Four estimates tested against bounds for the spin-1 XXZ model on two triangles that share a side

The bonds ⟨ij⟩ are 1–2, 1–3, 2–3, 2–4, 3–4. H = Σ J [Δ SᵢᶻSⱼᶻ − SᵢˣSⱼˣ − SᵢʸSⱼʸ], in the sector whose total Sᶻ is N below its maximum. On which side of the lowest eigenvalue E₀ do the usual estimates from three moments of a state φ fall?
  (a) N = 4; J = 6 on 2–3 and 4 elsewhere; Δ = 3; φ is built from a configuration of lowest energy
  (b) N = 4; J = 2; Δ = 0; φ is built from a configuration of lowest energy

Bounds are rounded outwards (lower ones down, upper ones up), while estimates and Ritz values are rounded to the nearest. Percentages come from the rounded numbers as printed.

(a) Label each site by its number m of steps down from Sᶻ = 1, and write each coefficient as ψ times the root of the product of the binomial coefficients C(2, m). No off-diagonal element is positive, so by Perron–Frobenius some ground state is nonnegative and has every symmetry. Up to the site permutations (1 4) and (2 3), and flipping all spins, the amplitudes (with their weights) are ψ₁ on 2200 (4), ψ₂ on 2110 (8), ψ₃ on 2101 (32), ψ₄ on 2002 (2), ψ₅ on 1201 (8), ψ₆ on 1111 (16). The weight w counts the configurations that share an amplitude, times that product. H is symmetric for the squared norm Σ wψ², and ⟨H⟩ = Σ wψ(Hψ)/Σ wψ². On the amplitudes, H acts as
  (Hψ)₁ = −18ψ₁ − 12ψ₂ − 16ψ₃
  (Hψ)₂ = −6ψ₁ − 16ψ₃
  (Hψ)₃ = −2ψ₁ − 4ψ₂ − 18ψ₃ − 2ψ₄ − 4ψ₅ − 8ψ₆
  (Hψ)₄ = −32ψ₃ − 30ψ₄
  (Hψ)₅ = −16ψ₃ − 18ψ₅ − 12ψ₆
  (Hψ)₆ = −16ψ₃ − 6ψ₅

φ = (0, 0, 0, 1, 0, 0) has Hφ = (0, 0, −2, −30, 0, 0) and H²φ = (32, 32, 96, 964, 32, 32). Its means of H, H² and H³ are −60/2, 1928/2, −63984/2, so its energy is η = −30, with variance σ² = 64 and third central moment κ = 768. In the span of φ and Hφ, the Ritz values are η + y ± √(y² + σ²) with y = κ/(2σ²), here −24 ± √(36 + 64) ≈ −34.000, −14.000, and φ's squared overlap with the lower state is p = [1 + y/√(y² + σ²)]/2 ≈ 0.800.

For any positive ψ, the lowest level is a weighted average of the entry-by-entry ratios Hψ/ψ, as the overlap of ψ with that nonnegative ground state shows. So the least ratio is a lower bound (Barta), while ⟨H⟩ is an upper bound. ψ = (17, 9, 15, 53, 17, 9) gives Hψ = (−654, −342, −586, −2070, −654, −342), with ratios of about −38.47, −38, −39.07, −39.06, −38.47, −38. The least gives E₀ ≥ −586/15 ≥ −39.0667, and ⟨H⟩ = (−44472 − 24624 − 281280 − 219420 − 88944 − 49248)/(1156 + 648 + 7200 + 5618 + 2312 + 1296) ≤ −38.8364.

Hence −39.0667 ≤ E₀ ≤ −38.8364, a gap of 2.6% of the trial energy's depth below the best unsymmetrized configuration (at −30). Numerically (uncertified) E₀ ≈ −38.8426, so the lower bound has 97% of the slack.

Set against that enclosure, the estimates from φ (with the Ritz values and p unrounded) are
  Weinstein, η − σ: −38.000, above E₀
  Temple, η − σ²/(β − η) with the upper Ritz value for β: −34.000, above E₀
  Davidson, which multiplies the lower Ritz value's gain on η by 2 − p: −34.800, above E₀
  connected moments, η − σ⁴/κ: −35.333, above E₀
Temple's formula has returned the lower Ritz value, an upper bound: it needs a β that is at most the second level. Weinstein's interval η ± σ always holds some level, but here not the lowest.

(b) Now
  (Hψ)₁ = −4ψ₂ − 8ψ₃
  (Hψ)₂ = −2ψ₁ − 8ψ₃
  (Hψ)₃ = −ψ₁ − 2ψ₂ − 2ψ₃ − ψ₄ − 2ψ₅ − 4ψ₆
  (Hψ)₄ = −16ψ₃
  (Hψ)₅ = −8ψ₃ − 4ψ₆
  (Hψ)₆ = −8ψ₃ − 2ψ₅

φ = (1, 0, 0, 0, 0, 0) has Hφ = (0, −2, −1, 0, 0, 0) and H²φ = (16, 8, 6, 16, 8, 8). Its means of H, H² and H³ are 0/4, 64/4, −320/4, so η = 0, with σ² = 16 and κ = −80. The Ritz values are −5/2 ± √(25/4 + 16) ≈ −7.217, 2.217, and p ≈ 0.235.

ψ = (22, 19, 22, 31, 22, 19) gives Hψ = (−252, −220, −255, −352, −252, −220), with ratios of about −11.45, −11.58, −11.59, −11.35, −11.45, −11.58. The least gives E₀ ≥ −255/22 ≥ −11.5910, and ⟨H⟩ = (−22176 − 33440 − 179520 − 21824 − 44352 − 66880)/(1936 + 2888 + 15488 + 1922 + 3872 + 5776) ≤ −11.5485.

Hence −11.5910 ≤ E₀ ≤ −11.5485, a gap of 0.37% of the trial energy's depth below the best unsymmetrized configuration (at 0). Numerically E₀ ≈ −11.5489, so the lower bound has over 99% of the slack.

Set against that enclosure, the estimates from φ (with the Ritz values and p unrounded) are
  Weinstein: −4.000, above E₀
  Temple: −7.217, above E₀
  Davidson: −12.738, below E₀
  connected moments: 3.200, above E₀